Sharing the kinetic energy among the terms of the potential −0.5/r^(3/2) − 0.25/√r + r⁶ in four dimensions

In the continuum in four dimensions, H = −∇² + V(r) (ħ = 1, mass ½), with V(r) = −0.5/r^(3/2) − 0.25/√r + r⁶. Bound the lowest level E for ℓ = 0 and ℓ = 2 by splitting H into three one-term problems. Errors, in brackets, are relative to the kinetic energy.

Bounds are rounded outwards (lower ones down, upper ones up), and the scaled levels ε are rounded down. Errors come from the printed numbers.

Give each term a share x of T = −∇². The lowest level of a sum is at least the sum of the lowest levels, which by scaling are 0.0625ε/x³ for −0.5/r^(3/2), 0.25^(4/3) ε/x^(1/3) for −0.25/√r and x^(3/4) ε for r⁶. Each ε is the level for coefficients of unit size. It depends on λ, where the centrifugal term is (λ² − ¼)/r². Validated node counts bound ε from below. The best shares make ⟨T⟩ equal in the pieces' own ground states. Next, λ²/r² can have its own shares y, so that a piece's kinetic part is proportional to x(−d²/dr² − 1/(4r²)) + yλ²/r², and its own λ is λ√(y/x). The best y make the pieces agree on ⟨1/r²⟩ too. Moments are uncertified, as is a piece's slack, which is its energy in the true state minus its lowest level. Errors are measured from the middle of the true level's interval.

For ℓ = 0, λ = 1, and the true level has 5.1984 < E < 5.1985, ⟨T⟩ ≈ 4.93 and ⟨1/r²⟩ ≈ 2.32. With ε = −0.0178006, −0.34284 and 6.29849, equal shares give −0.030 − 0.078 + 2.763, or E ≥ 2.65 (52%), and ⟨T⟩ ≈ 0.270, 0.0779 and 6.22. Shares 0.161, 0.0148 and 0.8242 give −0.267 − 0.220 + 5.448, or E ≥ 4.96 (4.8%), with ⟨T⟩ ≈ 4.97, 4.95 and 4.96, and ⟨1/r²⟩ ≈ 3.71, 3.05 and 2.17. With both kinds of share:
term | x | y | own λ | ε | level | ⟨1/r²⟩ | share of slack
−0.5/r^(3/2) | 0.025 | 0.253 | 3.1812 | −0.0000543799 | −0.2175 | 2.33 | 81%
−0.25/√r | 0.0071 | 0.0228 | 1.7920 | −0.262988 | −0.2155 | 2.34 | 13%
r⁶ | 0.9679 | 0.7242 | 0.86500 | 5.74804 | 5.6091 | 2.34 | 6%
This sums to E ≥ 5.176 (0.46%), so y removes 91% of the error. The radial function exp(−½(r/b)²) has ⟨H⟩ ≈ 2/b² − 0.453201/b^(3/2) − 0.229766/√b + 24b⁶. At b = 0.626 that is 5.104 − 0.915 − 0.290 + 1.444, so E ≤ 5.35 (3.1%). The radial function exp(−½(r/b)^2.5) has ⟨H⟩ ≈ 2.9317/b² − 0.559587/b^(3/2) − 0.248251/√b + 6.71505b⁶. At b = 0.771 that is 4.9319 − 0.8266 − 0.2827 + 1.4105, so E ≤ 5.234 (0.72%).

For ℓ = 2, λ = 3, and the true level has 15.34912 < E < 15.34913, ⟨T⟩ ≈ 12.1 and ⟨1/r²⟩ ≈ 0.939. With ε = −0.0000746152, −0.200595 and 16.0508, equal shares give −0.0001 − 0.05 + 7.04, or E ≥ 6.9 (70%), and ⟨T⟩ ≈ 0.00113, 0.0456 and 15.8. Shares 0.0328, 0.00505 and 0.96215 give −0.1322 − 0.1841 + 15.5930, or E ≥ 15.276 (0.60%), with ⟨T⟩ ≈ 12.1, 12.2 and 12.2, and ⟨1/r²⟩ ≈ 1.20, 1.12 and 0.934. With both kinds of share:
term | x | y | own λ | ε | level | ⟨1/r²⟩
−0.5/r^(3/2) | 0.0029 | 0.0401 | 11.156 | −0.0000000454038 | −0.11635 | 0.938
−0.25/√r | 0.0014 | 0.0065 | 6.4642 | −0.128167 | −0.18043 | 0.939
r⁶ | 0.9957 | 0.9534 | 2.9356 | 15.6945 | 15.64386 | 0.940
This sums to E ≥ 15.3470 (0.018%), so y removes 97% of the error. The radial function r² exp(−½(r/b)^2.7) has ⟨H⟩ ≈ 7.52876/b² − 0.322814/b^(3/2) − 0.212799/√b + 16.4688b⁶. At b = 0.787 that is 12.1555 − 0.4624 − 0.2399 + 3.9130, so E ≤ 15.367 (0.15%).